The low levels of He₄H₂⁹⁺ as a piece of the body-centred cubic lattice

Nuclei 1–6, of charges 2, 1, 2, 2, 1, 2, are fixed at (0,0,0), (0,2,2), (1,1,1), (1,1,3), (2,0,2) and (2,2,4), in units of 1.2/√3. An electron in ℝ³, at distances r₁, …, r₆ from them, has H = −½Δ − 2/r₁ − 1/r₂ − 2/r₃ − 2/r₄ − 1/r₅ − 2/r₆ in atomic units. Which levels lie below −5.12, and in what order?

Bounds are rounded outwards (lower ones down, upper ones up). Gaps come from the printed bounds.

The point group C₂h makes the sites within {1,6}, {2,5} and {3,4} equivalent. Its 4 symmetry sectors are named here by a function that belongs to each, about the centroid, (s) being the invariant one. The second level of (s) is called 2(s). One s orbital on each of the 6 sites spans 3×(s), 2×(z) and (x−y), and the 18 p orbitals span 5×(s), 6×(z), 3×(x−y) and 4×(x²−y²).

The table gives the distances Rᵢⱼ and, from their unrounded values, the potential of the other charges Zⱼ and ⟨H⟩ (rounded up) in each nucleus's own 1s orbital.
site | to 1 | to 2 | to 3 | to 4 | to 5 | to 6 | Σ Zⱼ/Rᵢⱼ | 1s energy
1 | 0 | 1.96 | 1.2 | 2.30 | 1.96 | 3.39 | 4.15 | −6.09
2 | 1.96 | 0 | 1.2 | 1.2 | 1.96 | 1.96 | 5.88 | −5.56
3 | 1.2 | 1.2 | 0 | 1.39 | 1.2 | 2.30 | 5.65 | −7.53

By Birman–Schwinger, the levels below −(3.2)²/2 are as many as the eigenvalues above 3.2 of Σ ZᵢPᵢₙ/n, where Zᵢ is site i's charge and Pᵢₙ projects on its shell n of Sturmians (hydrogen orbitals with exponent 3.2) in the inner product of −½Δ + 5.12. Past shell N, replacing 1/n by 0 can only lower that count, and by 1/(N+1) only raise it. The larger count is finite once 10/(N+1) < 3.2, from N = 3 on. Interval arithmetic gives these numbers of levels in each sector, and of states in all:
N | (s) | (z) | (x−y) | others | states | time
2 | ≥0 | ≥0 | ≥0 | ≥0 | ≥0 | 7 ms
3 | 1–4 | 0–3 | 0–1 | 0–1 | 1–9 | 30 ms
4 | 1–3 | 1–2 | 0–1 | 0 | 2–6 | 30 ms
6 | 2 | 2 | 1 | 0 | 5 | 70 ms
So exactly 5 states, not counting spin, lie below −5.12.

Moving the exponent from 3.2 until a count changes encloses each level E.
level | N=4 (0.1 s) | N=8 (0.4 s) | N=12 (3.6 s) | functions | last gap/(−E)
1(s) | [−8.42, −7.26] | [−8.119, −8.025] | [−8.096, −8.068] | 1056 | 0.3%
2(s) | [−6.93, −4.35] | [−5.97, −5.65] | [−5.889, −5.803] | 1056 | 1%
1(z) | [−7.73, −5.81] | [−7.17, −7.00] | [−7.127, −7.077] | 1050 | 0.7%
2(z) | [−6.70, −4.56] | [−5.72, −5.46] | [−5.650, −5.578] | 1050 | 1%
1(x−y) | [−5.79, −4.75] | [−5.623, −5.596] | [−5.6170, −5.6102] | 900 | 0.1%
Of 8 pairs of levels in different sectors, these columns order 3, 6 and 7. N = 12 proves 1(s) < 1(z) < 2(s) < (2(z), 1(x−y), overlapping).

The counts are also what Lehmann's method needs. If (H−λ)(H+5.12) is negative on the span of m independent trial functions of a sector, the top m of its counted levels lie above λ. With Ritz's upper bounds, even-tempered s, p, d and f Gaussians of that symmetry give
1(z) in [−7.107939, −7.107847] and 2(z) in [−5.62233, −5.62199] (278 functions, 23 s);
1(x−y) in [−5.61491, −5.61461] (178 functions, 18 s).
Taking the better of each pair of bounds, 1(s) < 1(z) < 2(s) < 2(z) < 1(x−y).

The first excitation, to 1(z), costs between 0.960 and 0.989.

With all lengths times 0.5, N = 12 gives 1(s) in [−13.413, −13.399], 1(z) in [−10.296, −10.270], 2(s) in [−7.348, −7.310], 2(z) in [−7.6585, −7.6502] and 1(x−y) in [−8.0744, −8.0706]. So on the way 2(s) crosses 2(z), 2(s) crosses 1(x−y) and 2(z) crosses 1(x−y).